Hydrogen in a hard sphere with a magnetic field

In atomic units and without spin, H = ½(p + A)² − 1/r, with A = 0.25(−y, x, 0), in the continuum ball r < 4, with ψ = 0 at its wall. Enclose E, the lowest level with L_z = −1 and even parity in z. Levels are counted within that sector.

Bounds are rounded outwards (lower ones and floors down, upper ones up). Gaps come from the printed numbers.

Split off U = 0.03125(x² + y²), which is at least 0 in the ball. The rest, including 0.25L_z, separates, and local energies bound its first levels:
level | orbital | at least
1 | 2p | −0.1065
2 | 4f | 0.8930
3 | 3p | 1.0115

Try f = r(4 − r)Y(1, −1), where Y(ℓ, m) are normalized spherical harmonics with Condon–Shortley signs.
  (x² + y²)Y(1, −1) = r²[(4/5)Y(1, −1) − (2√14/35)Y(3, −1)], and ⟨r²⟩ = 20/3.
With ⟨½p²⟩ = 21/32 and ⟨1/r⟩ = 7/16, E ≤ 0.65625 − 0.4375 − 0.25 + 1/6 ≤ 0.1355, and the variance is 0.2316. Temple's bound E ≥ ⟨H⟩ − variance/(ρ − ⟨H⟩) needs a floor ρ under level 2 but above ⟨H⟩, and 0.8930 is one.

To raise it, replace U by sU, so that every level rises with s. A floor ρ for one level then stays valid at larger s. There, each negative root of (H − ρ)v = μ(H − ρ)²v in a basis gives a floor ρ + 1/μ for one of the levels below (Lehmann). With 56 polynomials, and each s chosen beforehand from their Ritz values:
s | floor used | new floors, from level 1 | seconds, given the matrices
0.85 | 1.0115 for level 3 | −0.0006, 0.9919 | 0.004
With ρ = 0.9919 as the floor for level 2, the single function f gives E ≥ 0.13542 − 0.2316/0.8565 ≥ −0.14. Four orthogonal functions, each normalized, do better:
function | row of H | row of H² | coefficient
r(4 − r)Y(1, −1) | 0.1354, 0.3921, −0.0492, 0 | 0.24991, 1.02223, −0.08741, −0.06489 | 100
r(4 − r)(r − 5/2)Y(1, −1) | 0.3921, 1.3894, −0.0381, −0.0366 | 1.02223, 4.46974, −0.16843, −0.27489 | −20
r³(4 − r)Y(3, −1) | −0.0492, −0.0381, 1.2788, 0.8264 | −0.08741, −0.16843, 3.27074, 7.98082 | 10
r³(4 − r)(r − 3)Y(3, −1) | 0, −0.0366, 0.8264, 3.6750 | −0.06489, −0.27489, 7.98082, 30.19447 | −3
That mixture has ⟨H⟩ ≈ 365.179/10509 ≈ 0.0347, ⟨H²⟩ ≈ 216.55023/10509 ≈ 0.02061 and variance 0.0194, so 0.014 ≤ E ≤ 0.035.

Lehmann's lower bound is Temple's for the best mixture. Here it and Ritz's upper bound use polynomials in r, x, y and z that vanish at the wall, and Δ ≈ 0.991 is the distance to level 2.
degree | functions | Lehmann from 0.8930 | Lehmann from 0.9919 | Ritz | gap/Δ | seconds, given the matrices
2 | 1 | −0.18 | −0.14 | 0.14 | 0.28 | 0.003
3 | 2 | 0.012 | 0.0141 | 0.0229 | 0.0089 | 0.003
4 | 4 | 0.01677 | 0.01697 | 0.01777 | 8.1e-4 | 0.003
5 | 6 | 0.01720 | 0.01723 | 0.01736 | 1.3e-4 | 0.003
6 | 9 | 0.0173295 | 0.0173313 | 0.0173358 | 4.5e-6 | 0.003
8 | 16 | 0.017334819 | 0.017334821 | 0.017334833 | 1.2e-8 | 0.003

The best function has ⟨x² + y²⟩ ≈ 3.78 (f has 5.33), and its largest weights are 0.99860 on Y(1, −1), 0.00139 on Y(3, −1) and 9.8e-7 on Y(5, −1) (uncertified).

Scaling the applied field:
factor | steps in s | level 2's floor before | after | lower | upper
0.1 | 0 | 1.1180 | 1.1180 | 0.119823 | 0.119824
0.3 | 0 | 1.0680 | 1.0680 | 0.080151 | 0.080152
0.7 | 0 | 0.9680 | 0.9680 | 0.030633 | 0.030635
1 | 1 | 0.8930 | 0.9919 | 0.017334 | 0.017335
1.3 | 1 | 0.8180 | 0.9163 | 0.021413 | 0.021414